Pairing of 8 active neutrons in the orbits below ²⁰⁸Pb: quasi-spin bounds

Above a frozen core, the model keeps five levels (f7/2, i13/2, p3/2, f5/2, p1/2) at ε = 0, 0.7, 1.4, 1.7, 2.3 MeV, with room for Ω = 4, 7, 2, 3, 1 time-reversed pairs. All 8 neutrons are paired (seniority 0). With p_j pairs in level j, and S₊ = Σ S_j₊ creating a pair in any state,
H = 1.4 p₂ + 2.8 p₃ + 3.4 p₄ + 4.6 p₅ − G S₊S₋, G = 0.06 MeV.
Bound the lowest energy E in this sector.

Bounds are rounded outwards (lower ones down, upper ones up), and the terms that go into them to the safe side. Gaps come from the printed numbers, unless stated otherwise.

The levels are quasi-spins 2, 7/2, 1, 3/2, 1/2, with S_j₊S_j₋ = p_j(Ω_j − p_j + 1). The Fermi sea p = (4, 0, 0, 0, 0) gives E ≤ 0 − 0.06·(4·1) = −0.24. The total quasi-spin is ≤ 17/2, so its Casimir gives S₊S₋ ≤ 4·14 = 56 and E ≥ 0 − 0.06·56 = −3.36. The state φ that attains 56 fills each level to 4/17, and has energy (4/17)·30.2 − 3.36 ≤ 3.7459.

Pair vibrations (RPA). Close the lowest level, with four pairs and energy 0. Let b = S_j₋/√Ω_j above and S_j₊/√Ω_j below. Then b†b is at most the number of excitations and [b, b†] ≤ 1, so Bogoliubov's sum of squares for true bosons, if stable, still bounds H from below. Give the bosons the coupling 0.056, and bound the other 0.004 of G by the Casimir. The modes solve
4/z + 7/(1.4 − z) + 2/(2.8 − z) + 3/(3.4 − z) + 1/(4.6 − z) = 1/0.056.
At z = 0.51125 the left side is at most 7.823961 + 7.876231 + 0.873840 + 1.038512 + 0.244574 < 1/0.056, so this chemical potential is stable, and the root below that is ≤ 0.51125. Its shift from the closed level gives the zero-point energy, so E ≥ 0 − (0.51125 − 0) − 0.004·56 ≥ −0.7353.

Barta. No off-diagonal element of H is positive, so E is at least the least local energy Hψ/ψ of any ψ > 0. With the amplitude Π x_j^p_j on each placement of the 4 pairs, Hψ/ψ = Σ 2ε_j p_j − G[4 + (Σ p_j/x_j)(Σ (Ω_j − p_j) x_j)]. For x = 1, 0.205, 0.114, 0.0962, 0.0725, the five lowest of the 49 fillings p and the highest are
(0, 4, 0, 0, 0): 5.6 − 0.06·(4 + 19.5122·5.2041) ≥ −0.7327
(0, 0, 2, 1, 1): 13.6 − 0.06·(4 + 41.73198·5.6274) ≥ −0.7306
(0, 0, 2, 2, 0): 12.4 − 0.06·(4 + 38.33389·5.6037) ≥ −0.7287
(4, 0, 0, 0, 0): 0 − 0.06·(4 + 4·2.0241) ≥ −0.7258
(0, 0, 1, 2, 1): 14.2 − 0.06·(4 + 43.35506·5.6452) ≥ −0.7249
(2, 0, 0, 1, 1): 8 − 0.06·(4 + 26.18812·3.8554) ≥ 1.7020
So E ≥ −0.7327.

Two-level pieces. Write H as a sum of four pieces, each with one step of the spectrum and a share of G, so that E is at least the sum of their minima. With q pairs above level k, a piece is tridiagonal in q, for two quasi-spins that Perron–Frobenius makes maximal.
k | piece | quasi-spins | q | lowest ≥
1 | 1.4 q − 0.05982 S₊S₋ | 2, 13/2 | 0 to 4 | −0.61647
2 | 1.4 q − 0.00006 S₊S₋ | 11/2, 3 | 0 to 4 | −0.00193
3 | 0.6 q − 0.00006 S₊S₋ | 13/2, 2 | 0 to 4 | −0.00241
4 | 1.2 q − 0.00006 S₊S₋ | 8, 1/2 | 0 to 1 | −0.00313
Piece 1 has diagonal (−0.23928, 0.26342, 1.0054, 1.98666, 3.2072) and off-diagonal −0.05982·(√52, 12, √198, √160). Shifted by 0.61647, its pivots are 0.377, 0.387, 0.289, 0.150, 0.012 > 0.
Piece 2 has diagonal (−0.00192, 1.39802, 2.7982, 4.19862, 5.59928) and off-diagonal −0.00006·(√192, √270, √240, √132). Shifted by 0.00193, its pivots are 1.00×10⁻⁵, 1.33, 2.80, 4.20, 5.6 > 0.
Piece 4 has diagonal (−0.00312, 1.19742) and off-diagonal −0.00006·(√52). Shifted by 0.00313, its pivots are 1.00×10⁻⁵, 1.2 > 0.
Summing all four, E ≥ −0.6240.

Cauchy–Schwarz. With weights w = 0.523, 0.359, 0.047, 0.057, 0.014 of sum 1, S₊S₋ ≤ Σ S_j₊S_j₋/w_j, so H ≥ Σ f_j(p_j) with convex f_j:
f₁ = −(0.06/0.523) p(5 − p), increments −0.4589, −0.2294, 0, 0.2294
f₂ = 1.4 p − (0.06/0.359) p(8 − p), increments 0.2301, 0.5643, 0.8986, 1.2329, 1.5671, 1.9014, 2.2357
f₃ = 2.8 p − (0.06/0.047) p(3 − p), increments 0.2468, 2.8000
f₄ = 3.4 p − (0.06/0.057) p(4 − p), increments 0.2421, 2.3474, 4.4526
f₅ = 4.6 p − (0.06/0.014) p(2 − p), increments 0.3143
The 4 smallest increments end at 0.2294 (next: 0.2301) and give p = (4, 0, 0, 0, 0), so E ≥ −0.4589 + 0 + 0 + 0 + 0 ≥ −0.4589.

The projected BCS state (S₁₊ + 0.089 S₂₊ + 0.043 S₃₊ + 0.035 S₄₊ + 0.026 S₅₊)⁴|0⟩/4! has a squared norm of about 1.26, the t⁴ coefficient of (1 + t)⁴ (1 + 0.007921 t)⁷ (1 + 0.001849 t)² (1 + 0.001225 t)³ (1 + 0.000676 t). It has ⟨p⟩ ≈ 3.78, 0.190, 0.0128, 0.0127, 0.00234 and, from unrounded values, Σ 2ε_j⟨p_j⟩ ≤ 0.356165 and ⟨S₊S₋⟩ ≥ 13.074128, so E ≤ 0.356165 − 0.06·13.074128 ≤ −0.42828. Barta's least and greatest local energies Hψ/ψ for a converged ψ > 0 (49 components, 9 ms) give −0.43536 ≤ E ≤ −0.43535, with ⟨p⟩ ≈ 3.77, 0.204, 0.0137, 0.0138, 0.00247. That upper bound is a gain of 0.19535 MeV on the sea, of which this projected state misses 3.6%.

The column G = 0.06 gives the gap from each lower bound above to −0.43535, as a share of that gain. The other two use their own gains, and retuned, unrounded bounds.
method | G = 0.015 | G = 0.06 | G = 0.24 | time
Casimir | 11070% | 1497% | 85% | <1 ms
bosons | 2.5% | 154% | 46% | 60 ms
Barta | 274% | 152% | 4.0% | 30 ms
two-level pieces | 46% | 97% | 9.3% | 50 ms
Cauchy–Schwarz | 0.086% | 12% | 21% | 40 ms